Bounds without integrals for a cosine potential between two walls

(a) A particle on 0 < θ < π, with ψ = 0 at both ends, has H = −d²/dθ² + V with V = 16 cos θ + 2 cos 2θ (ħ²/2m = 1). E₀ is its lowest energy. Enclose E₀ between the extremes of local energies.
(b) As in (a), with V = 16 cos θ + 4 cos 2θ.

Bounds are rounded outwards (lower ones down, upper ones up). Gaps and percentages come from the rounded numbers as printed.

(a) Writing ψ = f(θ) sin θ turns H into −∇² + V on f, where ∇²f = f″ + 2f′ cot θ, with weight sin²θ, and V gains the constant 1. With c = cos θ ∈ [−1, 1] and the constant 1 included, V = 4c² + 16c − 1.

The positive function φ = exp(−∫W dθ) has the local energy U = Hφ/φ = V + div W − W², where div W = W′ + 2W cot θ. Barta's inequality gives E₀ ≥ inf U. If φ has finite energy, its energy is an average of U, so E₀ ≤ sup U too.

With W = (bc + a) sin θ, U = b²c⁴ + 2abc³ + (a² − b² + 4b + 4)c² + (−2ab + 3a + 16)c − a² − b − 1, and inf U is largest near a = −2.59 and b = −0.817. For W = (−33c/40 − 13/5) sin θ,
  div W = −33c²/10 − 39c/5 + 33/40 and W² = −1089c⁴/1600 − 429c³/100 − 9727c²/1600 + 429c/100 + 169/25
  U = 1089c⁴/1600 + 429c³/100 + 10847c²/1600 + 391c/100 − 1387/200
  U + 77/10 = (c + 1/2)²[(c + 1)(1089c/1600 + 2343/800) + 91/1280] + (c/128 + 77/5120) ≥ 0
so E₀ ≥ −77/10 = −7.7.

The same form can make sup U small instead. For W = (−7c/2 − 5) sin θ,
  div W = −14c² − 15c + 7/2 and W² = −49c⁴/4 − 35c³ − 51c²/4 + 35c + 25
  U = 49c⁴/4 + 35c³ + 11c²/4 − 34c − 45/2
  −25/4 − U = −49c⁴/4 − 35c³ − 11c²/4 + 34c + 65/4 = (c + 3/4)²[(1 − c)(49c/4 + 231/8) + 79/6080] + (289/1520)(c + 7/136)² ≥ 0
so E₀ ≤ −25/4 = −6.25. Here φ is smooth and bounded.

So −7.70 ≤ E₀ ≤ −6.25, a gap of 23% of the zero-point energy (6.38). Numerically (uncertified) E₀ ≈ −7.621. On the same scale the lower bound misses it by 1.2%, and the upper by 21%.

(b) With c = cos θ ∈ [−1, 1] and the constant 1 included, V = 8c² + 16c − 3.

With W = (bc + a) sin θ, U = b²c⁴ + 2abc³ + (a² − b² + 4b + 8)c² + (−2ab + 3a + 16)c − a² − b − 3, and inf U is largest near a = −2.31 and b = −1.22. For W = (−7c/6 − 34/15) sin θ,
  div W = −14c²/3 − 34c/5 + 7/6 and W² = −49c⁴/36 − 238c³/45 − 1133c²/300 + 238c/45 + 1156/225
  U = 49c⁴/36 + 238c³/45 + 711c²/100 + 176c/45 − 3137/450
  U + 116/15 = (c + 1/2)²[(c + 1)(49c/36 + 77/30) + 91/3600] + (1/4)(c + 607/900)² + 419/810000 ≥ 0
so E₀ ≥ −116/15 > −7.74.

The same form can make sup U small instead. For W = (−4c − 5) sin θ,
  div W = −16c² − 15c + 4 and W² = −16c⁴ − 40c³ − 9c² + 40c + 25
  U = 16c⁴ + 40c³ + c² − 39c − 24
  −6 − U = −16c⁴ − 40c³ − c² + 39c + 18 = (1 − c)(c + 3/4)²(16c + 32) ≥ 0
so E₀ ≤ −6. Here φ is smooth and bounded.

So −7.74 ≤ E₀ ≤ −6.00, a gap of 40% of the zero-point energy (4.37). Numerically (uncertified) E₀ ≈ −7.634. On the same scale the lower bound misses it by 2.4%, and the upper by 37%.